The ¹Z terms of h⁸ with Coulomb repulsion on a sphere: a test of Hund's first rule by pair counting

Eight electrons occupy the 22 states of one l = 5 shell, without spin–orbit coupling. With n_λ the number of pairs of orbital angular momentum λ,
H = 100 n₀ + 24 n₁ + 26 n₂ + n₃ + 4 n₄ − 11 n₅ − 5 n₆ − 16 n₇ − 5 n₈ − 14 n₉ + 21 n₁₀,
scaled and rounded from Coulomb repulsion on a sphere's surface, less its monopole part. Bound E, the lowest of the 21 ¹Z terms, and compare it with the term that Hund's rules pick.

Bounds are rounded outwards (lower ones down, upper ones up), the certificate's collected terms down, and the distance to Hund's term up. Gaps and percentages come from the printed numbers.

Hund's term ⁹Q occurs once and contains the determinant with m = 5, 4, 3, 2, 1, 0, −1, −2 up. That has n₁ = 15/11, n₃ = 35/11, n₅ = 5, n₇ ≈ 7.52 and n₉ ≈ 10.93, so, from the unrounded numbers, E(⁹Q) ≈ −292.503.

Minimizing ⟨H⟩ over mean n_λ ≥ 0, under conditions that every state obeys, bounds E from below. Of the 28 pairs, spin 0 makes Y = n₁ + n₃ + n₅ + n₇ + n₉ = S(S + 1)/2 + 3·8·6/8 = 18 triplets. L = 20 fixes X = 2 n₁ + 6 n₂ + 12 n₃ + 20 n₄ + 30 n₅ + 42 n₆ + 56 n₇ + 72 n₈ + 90 n₉ + 110 n₁₀ at 420 + 8·6·30 = 1860. So E ≥ −330.3, at n₇ = 240/17, n₈ = 10 and n₉ = 66/17. The squares of the charge and spin multipoles of rank k ≤ 10 can't be negative: G_k = 8 + 2 Σ R_k n_λ ≥ 0 and G′_k = 24 + 2 (Σ_(λ odd) − 3 Σ_(λ even)) R_k n_λ ≥ 0, with the 6j symbol R_k = 11(−1)^λ{5 5 λ; 5 5 k}. With v particles unpaired (the seniority), the quasi-spin Casimir gives n₀ = (8 − v)(16 − v)/44. The levels divide into 4 with v = 6 and 17 with v = 8, so n₀ ≤ 5/11.

Each step imposes the violated condition that raises the bound most. Only the closest runners-up are named, and bounds come from the unrounded minima.
1. G₂ = 8 + (390 n₀ + 351 n₁ + 277 n₂ + 176 n₃ + 60 n₄ − 55 n₅ − 149 n₆ − 198 n₇ − 174 n₈ − 45 n₉ + 225 n₁₀)/195 is −16.2 there. Imposing G₂ ≥ 0 gives E ≥ −264.4, at n₄ = 105/29, n₅ = 97/58, n₆ = 185/29 and n₉ = 947/58. In its place, G′₆ (which was −8.2) would give −325.6, G₃ (which was −0.62) would give −328.2 and G′₅ (which was −2.5) would give −329.2.
2. G₄ = 8 + (234 n₀ + 156 n₁ + 36 n₂ − 69 n₃ − 107 n₄ − 60 n₅ + 36 n₆ + 96 n₇ + 36 n₈ − 108 n₉ + 36 n₁₀)/117 is −9.28 there. Imposing G₄ ≥ 0 gives E ≥ −228.3, at n₃ ≈ 2.52, n₆ ≈ 8.41, n₇ ≈ 2.69, n₉ ≈ 12.78 and n₁₀ ≈ 1.59. In its place, G₅ (which was −5.1) would give −257.8 and G′₃ (which was −10) would give −259.2.
3. G′₃ = 24 + (2730 n₀ − 728 n₁ + 1232 n₂ − 43 n₃ − 805 n₄ + 420 n₅ − 1036 n₆ + 56 n₇ + 924 n₈ − 420 n₉ − 900 n₁₀)/455 is −10.0 there. Imposing G′₃ ≥ 0 gives E ≥ −225.7, at n₃ ≈ 3.18, n₆ ≈ 6.46, n₇ ≈ 2.57, n₈ ≈ 2.25, n₉ ≈ 12.25 and n₁₀ ≈ 1.30. In its place, G₅ (which was −3.0) would give −226.4.
Now all 20 hold. For a certificate, subtract the conditions with rounded multipliers, collect terms, and give all 28 pairs the lowest coefficient:
H ≥ H − 12.87 G₂ − 4.846 G₄ − 0.2566 G′₃ + 11.12 (Y − 18) − 0.01816 (X − 1860)
≥ −314.269 + 63.028 n₀ + 5.866 n₁ + 5.423 n₂ + 3.168 n₃ + 4.562 n₄ + 5.453 n₅ + 3.164 n₆ + 3.163 n₇ + 3.164 n₈ + 3.165 n₉ + 3.168 n₁₀
≥ −314.269 + 28·3.163 ≥ −225.8. The unrounded certificate, which isn't printed, proves the stronger −225.7.

The best ¹Z vector in 147 determinants, with n_λ ≈ 0.02, 0.51, 0.24, 1.32, 0.83, 2.71, 2.11, 4.44, 4.05, 9.03, 2.75, gives E ≤ −174.9. Its excess of 50.9 over −225.8 comes from the certificate's terms (multiplier times value in the unrounded state), led by 4.846·3.92 for G₄ (37%), 12.87·1.33 for G₂ (34%), 2.29·2.71 for n₅ (12%), 0.2566·15.1 for G′₃ (8%) and 59.865·0.0237 for n₀ (3%). The linear program (5 ms) leaves a gap of 43% of 117.7, that vector's distance to ⁹Q. For O cubic in the fermion operators, O†O + OO† ≥ 0 has no three-body part. These T1 and T2 conditions (0.2 s) raise the bound to −194.7 (gap 17%).
So 97.8 ≤ E − E(⁹Q) ≤ 117.7, with the lower bound from the run with T1 and T2, whose own certificate isn't printed. The ¹Z terms obey Hund's first rule, as is proved from step 1 on.

Lower and upper bounds on the lowest term of each of these types, measured from ⁹Q:
term | how many | linear program | + T1, T2 | at most
¹V | 57 | 64.1 | 95.9 | 119.7
¹W | 39 | 64.7 | 96.2 | 125.0
¹X | 36 | 65.4 | 96.6 | 118.8
¹Y | 23 | 66.1 | 97.2 | 123.0
¹Z | 21 | 66.8 | 97.8 | 117.7
¹(L = 21) | 12 | 67.6 | 98.6 | 122.1
¹(L = 22) | 11 | 68.4 | 99.5 | 119.4
¹(L = 23) | 5 | 69.2 | 100.7 | 124.0
¹(L = 24) | 5 | 70.5 | 102.2 | 121.6